A particle in a convex heptagon

The vertices are A(1, 0), B(3, 0), C(5, 1), D(4, 2), E(2, 3), F(1, 3) and G(0, 1). Bound the lowest eigenvalue λ of the continuum −∇² with hard walls.

Bounds are rounded outwards (lower ones down, upper ones up), and mean energies are rounded up. Gaps and errors come from the printed bounds.

Each side has a linear function d that vanishes on it, and a point's distance from it is d/|∇d|.

side | function | length | value at (2, 3/2) | length/distance
AB | d₁ = y | 2 | 3/2 | 4/3
BC | d₂ = 2y + 3 − x | √5 | 4 | 5/4
CD | d₃ = 6 − x − y | √2 | 5/2 | 4/5
DE | d₄ = 8 − x − 2y | √5 | 3 | 5/3
EF | d₅ = 3 − y | 1 | 3/2 | 2/3
FG | d₆ = 2x + 1 − y | √5 | 7/2 | 10/7
GA | d₇ = x + y − 1 | √2 | 5/2 | 4/5

The area is S = 10, the perimeter P = 12.5366, and the last column adds up to Q = 7.9452. As 5d₁ + 2d₄ + d₆ = 17, the inradius is R ≤ 17/(5 + 2√5 + √5) ≤ 1.452. With j = 2.4048255… the first zero of J₀, the classical inequalities for convex regions give:

name | inequality | bound
Hersch | λ ≥ (π/2R)² | 1.170
Makai | λ ≥ (πP/4S)² | 0.9694
Faber–Krahn | λ ≥ πj²/S | 1.816
Pólya–Szegő | λ ≤ j²Q/2S | 2.298
Pólya | λ ≤ (πP/2S)² | 3.878

Next, |∇ψ|² = (1/10)(∂xψ − 3∂yψ)² + (1/10)(3∂xψ + ∂yψ)². The longest chords in these directions are 1×(1, −3) (between F and (2, 0)) and (5/4)×(3, 1) (between D and (1/4, 3/4)). On a chord t×v, the squared derivative along v costs at least π²/t², so λ ≥ π²(1/10 + 8/125) ≥ 1.618.

Barta's bound is the infimum of −∇²φ/φ for a positive φ. With φ = d₁^0.3 d₂^0.7 d₃^0.5 d₄^0.5 d₅^0.5 d₆^0.7 d₇^0.8 that ratio is

0.21/d₁² + 1.05/d₂² + 0.5/d₃² + 1.25/d₄² + 0.25/d₅² + 1.05/d₆² + 0.32/d₇² − 0.84/(d₁d₂) + 0.3/(d₁d₃) + 0.6/(d₁d₄) + 0.3/(d₁d₅) + 0.42/(d₁d₆) − 0.48/(d₁d₇) + 0.7/(d₂d₃) + 2.1/(d₂d₄) + 1.4/(d₂d₅) + 3.92/(d₂d₆) − 1.12/(d₂d₇) − 1.5/(d₃d₄) − 0.5/(d₃d₅) + 0.7/(d₃d₆) + 1.6/(d₃d₇) − 1/(d₄d₅) + 2.4/(d₄d₇) − 0.7/(d₅d₆) + 0.8/(d₅d₇) − 1.12/(d₆d₇).

Exact Bernstein coefficients on 14 triangles show it to be at least 1.47. At (1.9, 1.5), where d = (1.5, 4.1, 2.6, 3.1, 1.5, 3.3, 2.4), it is 1.482. This bound is below Faber–Krahn's.

Crouzeix–Raviart elements prove λ₂ ≥ 4.21, so Temple's bound is mean − variance/(4.21 − mean). The trial states are d₁d₂d₃d₄d₅d₆d₇ times a polynomial. The mean energy and variance below belong to the polynomial that is best for Temple, and Rayleigh's upper bound has its own.

degree | terms | mean | variance | Temple | Rayleigh | gap/Rayleigh | time
0 | 1 | 2.297 | 3.941 | 0.236 | 2.297 | 90% | 9 ms
1 | 3 | 2.420 | 3.368 | 0.538 | 2.281 | 76% | 10 ms
2 | 6 | 2.292 | 2.697 | 0.885 | 2.123 | 58% | 10 ms
4 | 15 | 2.318 | 2.0075 | 1.256 | 2.082 | 40% | 20 ms
6 | 28 | 2.297 | 1.58 | 1.471 | 2.070 | 29% | 40 ms
8 | 45 | 2.274 | 1.314 | 1.595 | 2.0660 | 23% | 60 ms

Lehmann–Goerisch with 911 quintic finite-element functions gives 2.062157 ≤ λ ≤ 2.062160. Measured from the latter, Temple's error at degree 8 is about 120 times Rayleigh's. At D, with 161.6°, ψ grows as r^1.11, but these polynomials as r².